Which operators carry a lower bound: 6 electrons in 6 orbitals of the singlet [C]=[SiH]OC

The singlet C₂H₄OSi (SMILES [C]=[SiH]OC, with its heavy atoms numbered from the left). Its heavy atoms lie in the xy plane. Bond lengths in Å: C1–Si 1.77. We keep 6 electrons in 6 localized RHF/6-31G orbitals, and freeze the other 32. Filled in the mean field: 1 = σ(C1–Si), 2 = sp(C1), 3 = πz(C1–Si). Empty: 4 = p(C1), 5 = πz*(C1–Si), 6 = σ*(C1–Si).

Let a_p and b_p remove an up and a down electron from orbital p, and E_pq = a_p†a_q + b_p†b_q. Then H = Σ h_pq E_pq + ½ Σ (pq|rs) (E_pq E_rs − δ_qr E_ps) is defined by these rounded integrals, with h_pq = h_qp and (pq|rs) = (qp|rs) = (rs|pq). Any others are set to zero. That can drop small repulsion integrals, apart from their mean field, which we add to h. With that and the rounding, this H is only a model of the active space. Energies are in millihartree.
h11 = −2921, h22 = −2690, h33 = −2291, h44 = −2636, h55 = −1870, h66 = −2017, h12 = −229, h16 = −397, h26 = −65, h35 = −457, h46 = −25
(11|11) = 600, (11|22) = 398, (11|33) = 423, (11|44) = 477, (11|55) = 381, (11|66) = 511, (22|22) = 621, (22|33) = 411, (22|44) = 559, (22|55) = 349, (22|66) = 405, (33|33) = 394, (33|44) = 424, (33|55) = 354, (33|66) = 394, (44|44) = 627, (44|55) = 362, (44|66) = 456, (55|55) = 357, (55|66) = 370, (66|66) = 476
(12|12) = 14, (13|13) = 50, (14|14) = 40, (15|15) = 19, (16|16) = 115, (23|23) = 53, (24|24) = 97, (25|25) = 42, (26|26) = 33, (34|34) = 19, (35|35) = 108, (36|36) = 22, (45|45) = 13, (46|46) = 26, (56|56) = 29
(11|12) = 25, (11|16) = 69, (11|26) = 50, (11|35) = 58, (22|16) = 114, (22|26) = −45, (22|35) = 156, (33|12) = 21, (33|16) = 56, (33|26) = 17, (33|35) = 75, (44|12) = 37, (44|16) = 135, (44|35) = 144, (55|12) = 10, (55|16) = 22, (55|26) = 21, (55|35) = 25, (66|12) = 19, (66|16) = 72, (66|26) = 33, (66|35) = 58
(12|16) = 25, (12|26) = 13, (12|35) = 19, (13|23) = 25, (13|25) = 27, (13|56) = 34, (14|24) = 39, (14|46) = 28, (15|23) = 13, (15|36) = 19, (16|35) = 83, (23|25) = 46, (23|56) = 12, (24|46) = 22, (25|56) = 16, (26|35) = −13, (34|45) = 15

E₀ is the lowest energy of this finite-basis H for 6 electrons with total spin 0. ⟨H⟩ is linear in the moments γ_pq = ⟨E_pq⟩ and Γ(pq|rs) = ⟨E_pq E_rs⟩ − δ_qr γ_ps, the spin-free one- and two-electron reduced density matrices (RDMs). As H is real, we can take the state to be real, with γ_pq = γ_qp and Γ(pq|rs) = Γ(rs|pq) = Γ(qp|sr). Minimizing ⟨H⟩ over all values of the moments that meet a chosen set of necessary conditions is a semidefinite program, and gives a lower bound (the variational 2-RDM method, or bootstrap).

Our operators are the excitations E_pq, the triplet excitations M_pq = √6 b_p†a_q, the singlet pairs S_pq = b_q a_p + b_p a_q, the triplet pairs T_pq = √6 a_q a_p, the hole pairs S† and T†, and c_p = √2 a_p and c†. The square roots only clear fractions. Averaging a state over all directions of its spin leaves γ and Γ unchanged, so we always do so, for trial states too. Then γ and Γ determine the averages of our operators' products. Normal ordering gives
⟨E_pq†E_rs⟩ = δ_pr γ_qs + Γ(qp|rs)
⟨M_pq†M_rs⟩ = 3δ_pr γ_qs − Γ(qp|rs) − 2Γ(qs|rp)
⟨S_pq†S_rs⟩ = Γ(pr|qs) + Γ(ps|qr)
For holes, add 2δ_pq w_rs + 2δ_rs w_pq − δ_ps w_rq − δ_rq w_ps to each Γ(pq|rs), where w = δ − γ.

The N-representability conditions that we impose are:
- Sum rules, two for the number of electrons and one for the total spin: Σ γ_pp = 6, Σ_r Γ(pq|rr) = 5γ_pq and Σ_r Γ(pr|rq) = −γ_pq.
- Box bounds: 0 ≤ γ_pp ≤ 2, 0 ≤ Γ(pp|qq) ≤ 4, and any other γ is within ±1 and Γ within ±2.
- ⟨A†A⟩ ≥ 0 for each single operator A above.
- The square O†O has ⟨O†O⟩ ≥ 0 for every real combination O of the operators in a chosen basis, so that their moment matrix ⟨A†B⟩ is positive semidefinite. It has a block for each type of operator, and the constant 1 counts as type E. Complete blocks give the P (S, T), Q (S†, T†) and G (E, M) conditions.

This H is small enough to diagonalize, so we do that first. To make a trial state, we take the main kets of the exact lowest state, and optimize and round their amplitudes. This trial state, which we don't normalize, gives an upper bound. In its kets, pq creates the singlet pair a_p†b_q† + a_q†b_p†, and pp creates a_p†b_p†.
ψ = 100|11 22 33⟩ − 19|11 22 55⟩ − 18|11 33 44⟩ − 6|22 33 66⟩ − 4|11 33 55⟩ + 4|11 44 55⟩ − 4|16 22 35⟩ − 3|11 22 35⟩ + 3|13 22 56⟩ − 3|22 33 44⟩ − 2|11 22 66⟩ + 2|11 26 35⟩ − 2|11 33 66⟩ + 2|22 55 66⟩ − |12 33 55⟩ − |12 33 66⟩ − |16 22 55⟩ + |16 35 44⟩ − |22 33 55⟩ + |33 44 66⟩
Its energy is U ≈ −9561.625, and its correlation energy, counted from its first ket, is 67. The orbitals hold 1.98, 1.93, 1.91, 0.06, 0.09 and 0.02 electrons, each rounded separately. By the gap we mean U minus the lower bound, and by a gain or loss a rise or fall of the lower bound. We also use E₀ to judge our progress and decide when to stop.

We start with all 157 operators in the basis. The bound is then −9572.11, and the gap is 10.48. Adding the T1 and T2 conditions as well, ⟨O†O + OO†⟩ ≥ 0 for every cubic O, would leave 1.796. The question is which of our operators the bound needs, if we let the gap grow to a limit of about 49. Choices are made before rounding, and ties or very near ties are broken arbitrarily. Gains, losses and computed bounds follow from the rounded gaps, so a very small gain or loss shows as zero. Moments, matrix entries, weights and other diagnostics are each rounded from unrounded values, so they can disagree in the last digits, or show as zero when small. Numbers are computed in floating point unless they are called proved. Proved bounds are rounded outwards, and the windows between them come from the printed numbers, as do percentages. By the minimizer we mean the optimal moments, taken near their analytic centre if they aren't unique.

Leaving aside the smallest blocks:
block | operators | gap without it | gap with no other block
E | 37 | 105.2 | 105.6
M | 36 | 18.27 | 756
S | 21 | 13.56 | 2937
S† | 21 | 26.68 | 2450
T | 15 | 10.64 | 7160
T† | 15 | 10.50 | 7041

The dual solution is a certificate: it writes ⟨H⟩ as the bound plus nonnegative terms, such as weighted squares. A term's slack is its value in ψ, so the slacks add up to the gap and show where the bound, or ψ, falls short. In a tight certificate, an operator's square can therefore have a large weight only if the operator nearly annihilates ψ. A certificate's split into squares isn't unique, so squares that we quote in different places can come from different splits.

These are some of the certificate's main squares:
weight | operator | slack
276 | E16 + 0.35 E35 + 0.19 E53 − 0.18 E55 + … | 1.2
120 | E22 + 0.92 E44 + 0.6 E33 − 3.17 + … | 0.9
92 | S22† + 0.78 S12† + 0.31 S16† + 0.29 S11† + … | 1.1
78 | E13 + 0.52 E65 − 0.18 E36 + 0.16 E23 + … | 0.4
56 | E35 − 0.47 E55 − 0.37 E33 + 0.82 + … | 0.5
43 | M16 + 0.47 M66 + 0.45 M11 + 0.32 M35 + … | 0.4
34 | S55 − 0.48 S35 + 0.29 S66 + 0.19 S33 + … | 0.6
To see why E16 and E53 go together, note that E16|16 22 35⟩ = 2 E53|11 22 33⟩ and E16|13 22 56⟩ = −E53|11 22 33⟩. In ψ, |16 22 35⟩, |13 22 56⟩ and |11 22 33⟩ have amplitudes −4, 3 and 100, so they cancel in E16 + 0.11 E53. Its square averages to 0.0078 in ψ, against 0.031 for E16 alone.
The sum E22 + E44 counts the electrons in sp(C1) and p(C1) together, and that number fluctuates much less than its parts: its variance is 0.012 in ψ, against 0.13 for E22 alone.
Since S22† puts an electron into the nearly full sp(C1), it nearly annihilates ψ, and its square averages to only 0.13 there.

We first remove the whole of blocks T, T†, c and c†, which leaves a gap of 10.73. We then try removing each operator in turn, and drop E11, E43, E45, E54, M14, M34, M41, M43, M44, M45, M54, S14, S15, S23, S24, S25, S34, S45, S46, S26†, S34† and S45†, which add little. That leaves a gap of 10.97. From here we remove one operator at a time. Removing an operator is like adding an infinite ε to its diagonal entry in the moment matrix. As ε grows, the bound falls at the rate Z, the operator's diagonal entry in the certificate's Gram matrix. But Z shrinks as other operators take over, at first over the range r = −Z/(dZ/dε). So Zr is a rough guide to the loss. It is usually too low, and far too low if the others can't take over fully. One extra solve gives Z and r for every operator, from the interior-point solver's Hessian on the central path at a barrier weight of gap/200. The first time, we try every removal by solving again. After that we try the four with the least Zr, five at random, and those that lost least when last tried. We take the one that loses least, and the tables show it with a random sample of the others that we tried.

Next we remove these, with the gap after each: E34 → 10.98; S36 → 10.99; M15 → 11.00; S46† → 11.02; S36† → 11.05; M52 → 11.09; M63 → 11.12; M25 → 11.13; M23 → 11.16; M36 → 11.21; M51 → 11.23; M32 → 11.29; M13 → 11.31; M31 → 11.31; M56 → 11.31; M65 → 11.31; S24† → 11.38; S14† → 11.39; M42 → 11.42; M24 → 11.42; S25† → 11.50; M62 → 11.59; E66 → 11.72.

With 70 operators left, the gap is 11.72. We try 8 removals, and show 5.
operator | Z | r | Zr | loss
E56 | 53 | 0.045 | 2.4 | 1.89
S56 | 42 | 0.027 | 1.1 | 0.32
S23† | 4.1 | 0.045 | 0.18 | 0.18
S35† | 11 | 0.11 | 1.2 | 6.49
S56† | 0.22 | 0.62 | 0.14 | 0.15
We remove S56†, which puts a singlet pair into πz*(C1–Si) and σ*(C1–Si).
The new minimizer has Γ(11|33) = 3.74 (3.79 in ψ). For A = S13†, B = S23† and C = S56†,
⟨A†A⟩ = 2 − γ11 − γ33 + Γ(11|33) + Γ(13|31) = 0.025
⟨A†B⟩ = −γ12 + Γ(12|33) + Γ(13|32) = −0.029, ⟨B†B⟩ = 2 − γ22 − γ33 + Γ(22|33) + Γ(23|32) = 0.04
⟨A†C⟩ = Γ(15|36) + Γ(16|35) = −0.24, ⟨B†C⟩ = Γ(25|36) + Γ(26|35) = 0.05, ⟨C†C⟩ = 2 − γ55 − γ66 + Γ(55|66) + Γ(56|65) = 1.90
So O = A + 0.4B + 0.1C has ⟨O†O⟩ = −0.017, against 0.0013 in ψ.

With 69 operators left, the gap is 11.87. We try 10 removals, and show 9.
operator | Z | r | Zr | loss
E13 | 63 | 0.070 | 4.4 | 2.22
E51 | 0.18 | 1.1 | 0.20 | 0.21
M11 | 20 | 0.051 | 1.0 | 1.21
M61 | 0.45 | 2.9 | 1.3 | 2.04
S13 | 1.0 | 0.77 | 0.77 | 0.59
S16 | 4.8 | 0.020 | 0.10 | 0.18
S26 | 5.5 | 0.025 | 0.14 | 0.24
S56 | 45 | 0.032 | 1.4 | 0.59
S23† | 4.2 | 0.043 | 0.18 | 0.12
We remove S23†, which puts a singlet pair into sp(C1) and πz(C1–Si).
The new minimizer has Γ(11|33) = 3.74 (3.79 in ψ) and Γ(13|51) = 0.063 (0.044 in ψ; coefficient 0 in ⟨H⟩). For A = S15†, B = S13† and C = S23†,
⟨A†A⟩ = 2 − γ11 − γ55 + Γ(11|55) + Γ(15|51) = 0.006
⟨A†B⟩ = −γ35 + Γ(11|35) + Γ(13|51) = 0.012, ⟨B†B⟩ = 2 − γ11 − γ33 + Γ(11|33) + Γ(13|31) = 0.025
⟨A†C⟩ = Γ(12|53) + Γ(13|52) = 0.010, ⟨B†C⟩ = −γ12 + Γ(12|33) + Γ(13|32) = −0.032, ⟨C†C⟩ = 2 − γ22 − γ33 + Γ(22|33) + Γ(23|32) = 0.044
So O = A − 0.9B − 0.7C has ⟨O†O⟩ = −0.028, against 0.022 in ψ.

Next we remove these, with the gap after each: S13† → 12.07; S15† → 12.07.

With 66 operators left, the gap is 12.07. We try 10 removals, and show 6.
operator | Z | r | Zr | loss
E41 | 0.23 | 1.1 | 0.25 | 0.28
E44 | 112 | 0.11 | 12 | 250.8
E46 | 17 | 0.029 | 0.49 | 0.38
S16 | 4.2 | 0.021 | 0.088 | 0.13
S26 | 6.8 | 0.024 | 0.16 | 0.25
S44† | 5.1 | 6.9 | 35 | 19.1
We remove S16, which takes a singlet pair from σ(C1–Si) and σ*(C1–Si).
The new minimizer has Γ(33|55) = 0.008 (0.024 in ψ) and Γ(13|65) = −0.016 (−0.006 in ψ; coefficient 68 in ⟨H⟩). For A = S35, B = S16, C = S26 and D = S33,
⟨A†A⟩ = Γ(33|55) + Γ(35|53) = 0.0155
⟨A†B⟩ = Γ(13|65) + Γ(15|63) = −0.0181, ⟨B†B⟩ = Γ(11|66) + Γ(16|61) = 0.024
⟨A†C⟩ = Γ(23|65) + Γ(25|63) = 0.0147, ⟨B†C⟩ = Γ(12|66) + Γ(16|62) = −0.007, ⟨C†C⟩ = Γ(22|66) + Γ(26|62) = 0.028
⟨A†D⟩ = 2Γ(33|35) = −0.154, ⟨B†D⟩ = 2Γ(13|63) = 0.00, ⟨C†D⟩ = 2Γ(23|63) = 0.02, ⟨D†D⟩ = 2Γ(33|33) = 3.73
So O = A + 0.5B − 0.4C + 0.04D has ⟨O†O⟩ = −0.0081, against 0.029 in ψ.

Next we remove E51, which leaves a gap of 12.43.

With 64 operators left, the gap is 12.43. We try 11 removals, and show 7.
operator | Z | r | Zr | loss
E35 | 99 | 0.15 | 15 | 117.9
E52 | 0.34 | 0.91 | 0.31 | 0.57
E63 | 0.30 | 1.2 | 0.36 | 0.57
E64 | 3.6 | 0.095 | 0.34 | 0.33
E65 | 21 | 0.082 | 1.7 | 1.69
S26 | 6.1 | 0.031 | 0.19 | 0.29
S56 | 40 | 0.032 | 1.3 | 0.58
We remove S26, which takes a singlet pair from sp(C1) and σ*(C1–Si).
The new minimizer has Γ(24|64) = −0.027 (0.000 in ψ; coefficient 44 in ⟨H⟩) and Γ(34|34) = −0.16 (0.00 in ψ; coefficient 19 in ⟨H⟩). For A = S26, B = S44, C = S22 and D = S33,
⟨A†A⟩ = Γ(22|66) + Γ(26|62) = 0.027
⟨A†B⟩ = 2Γ(24|64) = −0.054, ⟨B†B⟩ = 2Γ(44|44) = 0.168
⟨A†C⟩ = 2Γ(22|26) = 0.045, ⟨B†C⟩ = 2Γ(24|24) = −0.671, ⟨C†C⟩ = 2Γ(22|22) = 3.81
⟨A†D⟩ = 2Γ(23|63) = 0.02, ⟨B†D⟩ = 2Γ(34|34) = −0.33, ⟨C†D⟩ = 2Γ(23|23) = 0.13, ⟨D†D⟩ = 2Γ(33|33) = 3.72
So O = A + B + 0.2C + 0.1D has ⟨O†O⟩ = −0.031, against 0.067 in ψ.

With 63 operators left, the gap is 12.72. We try 16 removals, and show 8.
operator | Z | r | Zr | loss
E12 | 18 | 0.031 | 0.56 | 0.79
E23 | 10 | 0.11 | 1.1 | 1.04
E24 | 33 | 0.082 | 2.7 | 24.9
E64 | 3.6 | 0.10 | 0.36 | 0.38
M64 | 0.77 | 0.49 | 0.38 | 0.33
S12 | 0.40 | 1.6 | 0.64 | 0.69
S44 | 3.1 | 0.11 | 0.34 | 6.11
S55† | 0.78 | 2.1 | 1.6 | 4.66
We remove M64, which moves an electron from p(C1) to σ*(C1–Si) and flips its spin.
The new minimizer has Γ(33|46) = 0.04 (0.00 in ψ; coefficient 0 in ⟨H⟩) and Γ(34|63) = 0.019 (0.000 in ψ; coefficient 0 in ⟨H⟩). For A = M33, B = M66, C = M46 and D = M64,
⟨A†A⟩ = 3γ33 − 3Γ(33|33) = 0.10
⟨A†B⟩ = −Γ(33|66) − 2Γ(36|63) = 0.018, ⟨B†B⟩ = 3γ66 − 3Γ(66|66) = 0.04
⟨A†C⟩ = −Γ(33|46) − 2Γ(34|63) = −0.075, ⟨B†C⟩ = −3Γ(46|66) = 0.009, ⟨C†C⟩ = 3γ66 − 2Γ(44|66) − Γ(46|64) = 0.09
⟨A†D⟩ = −Γ(33|46) − 2Γ(34|63) = −0.075, ⟨B†D⟩ = 3γ46 − 3Γ(46|66) = 0.091, ⟨C†D⟩ = −3Γ(46|46) = −0.062, ⟨D†D⟩ = 3γ44 − 2Γ(44|66) − Γ(46|64) = 0.31
So O = A − B + 0.9C + 0.6D has ⟨O†O⟩ = −0.13, against 0.17 in ψ.

Next we remove M46, which leaves a gap of 13.13.

With 61 operators left, the gap is 13.13. We try 10 removals, and show 6.
operator | Z | r | Zr | loss
E12 | 14 | 0.025 | 0.35 | 0.53
E23 | 11 | 0.13 | 1.4 | 1.23
E41 | 0.23 | 1.1 | 0.25 | 0.34
S11 | 0.37 | 1.8 | 0.67 | 1.05
S35 | 8.1 | 0.040 | 0.32 | 1.27
S33† | 5.1 | 0.14 | 0.71 | 8.57
We remove E41, which moves an electron from σ(C1–Si) to p(C1). That makes S44† matter more: its loss rises from 19.7 to 27.3.
The new minimizer has Γ(14|41) = −0.095 (−0.062 in ψ; coefficient 40 in ⟨H⟩) and Γ(14|14) = −0.14 (−0.06 in ψ; coefficient 40 in ⟨H⟩). For A = E14, B = E24, C = E41 and D = E42,
⟨A†A⟩ = γ44 + Γ(14|41) = 0.0106
⟨A†B⟩ = Γ(14|42) = −0.0105, ⟨B†B⟩ = γ44 + Γ(24|42) = 0.098
⟨A†C⟩ = Γ(14|14) = −0.139, ⟨B†C⟩ = Γ(14|24) = −0.026, ⟨C†C⟩ = γ11 + Γ(14|41) = 1.87
⟨A†D⟩ = Γ(14|24) = −0.026, ⟨B†D⟩ = Γ(24|24) = −0.347, ⟨C†D⟩ = γ12 + Γ(14|42) = 0.01, ⟨D†D⟩ = γ22 + Γ(24|42) = 1.90
So O = A + 0.4B + 0.1C + 0.1D has ⟨O†O⟩ = −0.0071, against 0.012 in ψ.

Next we remove E12, which leaves a gap of 13.79.

With 59 operators left, the gap is 13.79. We try 14 removals, and show 8.
operator | Z | r | Zr | loss
1 | 1361 | 0.0092 | 13 | 45.8
E52 | 0.31 | 0.90 | 0.28 | 0.47
E64 | 10 | 0.43 | 4.3 | 10.06
M11 | 27 | 0.11 | 3.0 | 3.31
M66 | 14 | 0.040 | 0.56 | 1.08
S12 | 0.50 | 1.7 | 0.85 | 1.05
S35 | 9.0 | 0.040 | 0.36 | 1.39
S56 | 40 | 0.040 | 1.6 | 0.76
We remove E52, which moves an electron from sp(C1) to πz*(C1–Si).
The new minimizer has Γ(25|25) = −0.204 (−0.07 in ψ; coefficient 42 in ⟨H⟩), Γ(15|25) = 0.11 (0.02 in ψ; coefficient 0 in ⟨H⟩), Γ(25|52) = −0.100 (−0.083 in ψ; coefficient 42 in ⟨H⟩), γ22 = 1.90, γ55 = 0.109, Γ(15|51) = −0.105 and Γ(15|52) = 0.003. For O = E25 − 0.7 E15 + 0.2 E52,
⟨O†O⟩ = [γ55 + Γ(25|52)] + 0.49[γ55 + Γ(15|51)] + 0.04[γ22 + Γ(25|52)] − 1.4Γ(15|52) + 0.4Γ(25|25) − 0.28Γ(15|25) = 0.009 + 0.002 + 0.072 − 0.004 − 0.082 − 0.031 = −0.034, against 0.049 in ψ.

With 58 operators left, the gap is 14.26. We try 12 removals, and show 8.
operator | Z | r | Zr | loss
E55 | 83 | 0.094 | 7.8 | 5.87
E61 | 5.4 | 1.7 | 9.2 | 16.9
E62 | 0.52 | 1.9 | 1.0 | 1.49
E63 | 0.35 | 1.4 | 0.49 | 0.66
M26 | 10 | 0.19 | 1.9 | 8.00
M66 | 14 | 0.041 | 0.57 | 0.94
S13 | 1.3 | 0.91 | 1.2 | 0.94
S56 | 43 | 0.046 | 2.0 | 0.94
We remove E63, which moves an electron from πz(C1–Si) to σ*(C1–Si).
The new minimizer has Γ(36|36) = −0.121 (−0.04 in ψ; coefficient 22 in ⟨H⟩), Γ(25|36) = −0.11 (−0.04 in ψ; coefficient 0 in ⟨H⟩), Γ(25|52) = −0.102 (−0.083 in ψ; coefficient 42 in ⟨H⟩), γ33 = 1.89, γ55 = 0.108, γ66 = 0.036, Γ(25|63) = −0.001 and Γ(36|63) = −0.034. For O = E36 + 0.8 E25 + 0.1 E63,
⟨O†O⟩ = [γ66 + Γ(36|63)] + 0.64[γ55 + Γ(25|52)] + 0.01[γ33 + Γ(36|63)] + 1.6Γ(25|63) + 0.2Γ(36|36) + 0.16Γ(25|36) = 0.002 + 0.004 + 0.019 − 0.002 − 0.024 − 0.018 = −0.019, against 0.017 in ψ.

Next we remove M33, which leaves a gap of 15.88.

With 56 operators left, the gap is 15.88. We try 12 removals, and show 8.
operator | Z | r | Zr | loss
E23 | 11 | 0.17 | 1.9 | 1.35
E25 | 8.8 | 0.077 | 0.68 | 64.1
E35 | 98 | 0.32 | 31 | 157.8
E46 | 25 | 0.13 | 3.3 | 33.6
E53 | 14 | 3.0 | 42 | 65.0
E65 | 15 | 0.091 | 1.4 | 1.20
M66 | 17 | 0.052 | 0.88 | 0.84
S35 | 9.1 | 0.071 | 0.65 | 1.89
We remove M66, which flips the spin in σ*(C1–Si). That makes E65 matter more: its loss rises from 1.20 to 2.34.
The new minimizer has Γ(66|66) = 0.034 (0.009 in ψ), Γ(55|66) = 0.048 (0.017 in ψ), Γ(55|55) = 0.096 (0.073 in ψ), γ55 = 0.111, γ66 = 0.038 and Γ(56|65) = 0.001. For O = M66 + 0.7 M55,
⟨O†O⟩ = [3γ66 − 3Γ(66|66)] + 0.49[3γ55 − 3Γ(55|55)] − 1.4[Γ(55|66) + 2Γ(56|65)] = 0.012 + 0.022 − 0.070 = −0.036, against 0.039 in ψ.

With 55 operators left, the gap is 16.72. We try 16 removals, and show 5.
operator | Z | r | Zr | loss
1 | 1188 | 0.011 | 13 | 143.4
E62 | 0.46 | 2.1 | 1.0 | 1.59
S11 | 0.44 | 2.0 | 0.88 | 1.09
S13 | 1.7 | 1.1 | 1.9 | 1.70
S56 | 45 | 0.064 | 2.9 | 1.70
We remove S11, which takes a singlet pair from σ(C1–Si).
The new minimizer has Γ(36|36) = −0.237 (−0.04 in ψ; coefficient 22 in ⟨H⟩), Γ(11|11) = 1.95, Γ(13|13) = 0.03, Γ(16|16) = −0.175, Γ(33|33) = 1.85 and Γ(66|66) = 0.031. For O = S66 + 0.1 S11 + 0.1 S33,
⟨O†O⟩ = 2Γ(66|66) + 0.02Γ(11|11) + 0.02Γ(33|33) + 0.4Γ(16|16) + 0.4Γ(36|36) + 0.04Γ(13|13) = 0.062 + 0.039 + 0.037 − 0.070 − 0.095 + 0.001 = −0.026, against 0.033 in ψ.

With 54 operators left, the gap is 17.81. We try 14 removals, and show 8.
operator | Z | r | Zr | loss
E21 | 7.9 | 0.36 | 2.8 | 73.3
E32 | 2.4 | 0.36 | 0.86 | 2.59
E62 | 0.50 | 2.1 | 1.1 | 1.84
M11 | 16 | 0.12 | 1.9 | 3.74
S13 | 1.5 | 1.0 | 1.5 | 1.66
S33 | 1.6 | 2.7 | 4.3 | 5.45
S35 | 10 | 0.068 | 0.68 | 2.07
S35† | 14 | 0.11 | 1.5 | 9.57
We remove S13, which takes a singlet pair from σ(C1–Si) and πz(C1–Si).

Next we remove these, with the gap after each: S56 → 19.47; S12 → 20.96; S16† → 22.51.

With 50 operators left, the gap is 22.51. We try 13 removals, and show 7.
operator | Z | r | Zr | loss
E16 | 222 | 0.57 | 127 | 187.8
E25 | 8.9 | 0.10 | 0.89 | 63.7
E31 | 14 | 0.20 | 2.8 | 5.35
E46 | 36 | 0.19 | 6.8 | 145.8
E62 | 0.64 | 2.3 | 1.5 | 2.72
S35 | 11 | 0.064 | 0.70 | 1.72
S22† | 78 | 1.1 | 86 | 38.4
We remove S35, which takes a singlet pair from πz(C1–Si) and πz*(C1–Si).

Next we remove S22, which leaves a gap of 25.80.

With 48 operators left, the gap is 25.80. We try 12 removals, and show 7.
operator | Z | r | Zr | loss
E42 | 1.3 | 1.1 | 1.4 | 2.14
E62 | 0.79 | 2.4 | 1.9 | 3.14
M22 | 48 | 0.88 | 42 | 27.2
M55 | 2.4 | 0.26 | 0.62 | 1.52
S44 | 0.71 | 0.61 | 0.43 | 3.01
S55 | 5.2 | 0.087 | 0.45 | 2.97
S35† | 15 | 0.31 | 4.7 | 69.8
We remove M55, which flips the spin in πz*(C1–Si).

Next we remove E42, which leaves a gap of 29.65.

With 46 operators left, the gap is 29.65. We try 8 removals, and show 6.
operator | Z | r | Zr | loss
E62 | 1.0 | 2.3 | 2.3 | 3.2
M21 | 6.4 | 0.64 | 4.1 | 7.9
S44 | 0.54 | 0.68 | 0.37 | 2.1
S55 | 1.5 | 0.16 | 0.24 | 2.0
S11† | 29 | 0.26 | 7.5 | 115.8
S33† | 6.3 | 0.31 | 2.0 | 25.4
We remove S55, which takes a singlet pair from πz*(C1–Si).

Next we remove S44, which leaves a gap of 31.8.

With 44 operators left, the gap is 31.8. We try 13 removals, and show 7.
operator | Z | r | Zr | loss
1 | 1241 | 0.023 | 29 | 169.9
E32 | 4.3 | 0.56 | 2.4 | 5.9
E65 | 24 | 0.17 | 4.1 | 41.4
M11 | 11 | 0.25 | 2.8 | 17.5
M16 | 35 | 0.32 | 11 | 25.5
S66 | 16 | 0.24 | 3.8 | 1.7
S33† | 6.2 | 0.29 | 1.8 | 53.4
We remove S66, which takes a singlet pair from σ*(C1–Si).

Next we remove these, with the gap after each: S33 → 33.5; E62 → 36.5; E23 → 41.0.

With 40 operators left, the gap is 41.0. We try 13 removals, and show 6.
operator | Z | r | Zr | loss
E26 | 63 | 0.37 | 23 | 148.5
E56 | 68 | 0.35 | 24 | 154.1
M21 | 11 | 0.46 | 5.1 | 11.4
M26 | 27 | 0.71 | 19 | 85.3
M35 | 11 | 0.79 | 8.7 | 41.1
M61 | 0.83 | 4.0 | 3.3 | 6.4
We remove M61, which moves an electron from σ(C1–Si) to σ*(C1–Si) and flips its spin.

Every removal that we try now would take the gap past our limit, so we stop. A check of all the removals shows that the cheapest, of M21, would raise it to 60.5. We end with these 39 operators, for which the bound is −9609.0 and the gap is 47.4:
Block E: all but E11, E12, E23, E34, E41, E42, E43, E45, E51, E52, E54, E62, E63 and E66
Block M: M11, M12, M16, M21, M22, M26, M35, M53
Block S†: S11†, S12†, S22†, S33†, S35†, S44†, S55†, S66†

Losses don't add. Two operators that can stand in for each other lose more together than the sum, and two that need each other lose less. We try a random 40 of the 482 pairs that share an orbital or a block. These are the three that lose most relative to the sum, the two that lose least, and three more at random:
A | B | without A | without B | without both
1 | E55 | 197.4 | 107.3 | 628
E13 | E61 | 43.7 | 37.7 | 67.4
E26 | E65 | 147.2 | 85.9 | 234.4
E32 | M35 | 60.0 | 40.9 | 158.8
E35 | E56 | 296 | 153.2 | 471
E35 | E61 | 296 | 37.7 | 491
E55 | M35 | 107.3 | 40.9 | 128.8
M12 | M21 | 111.7 | 13.1 | 233.4

The sum-of-squares certificate for the conditions that we chose, rounded to rational numbers and verified in exact arithmetic, proves E₀ ≥ −9609.1. These are some of its main squares:
weight | operator | slack
228 | E16 + 0.37 E35 + 0.28 E44 − 0.42 + … | 5.4
126 | E55 + 0.8 E33 + 0.6 E44 − 2.78 + … | 1.9
110 | S12† + 0.64 S22† + 0.28 S11† + 0.2 S35† + … | 1.6
81 | E35 + 0.76 E22 + 0.73 E44 − 1.99 + … | 2.4
52 | M16 − 0.28 M12 + 0.22 M26 + 0.21 M35 + … | 5.3
40 | S22† + 0.32 S11† + 0.31 S33† + 0.3 S44† + … | 8.7
Since E16 puts an electron into the nearly full σ(C1–Si), it nearly annihilates ψ, and its square averages to only 0.031 there.

With the trial state, we have proved −9609.1 ≤ E₀ ≤ −9561.6, a window of 47.5, or 71% of ψ's correlation energy. Our earlier diagonalization gave E₀ ≈ −9563.2, so the lower bound is off by 45.9 and the upper by 1.6.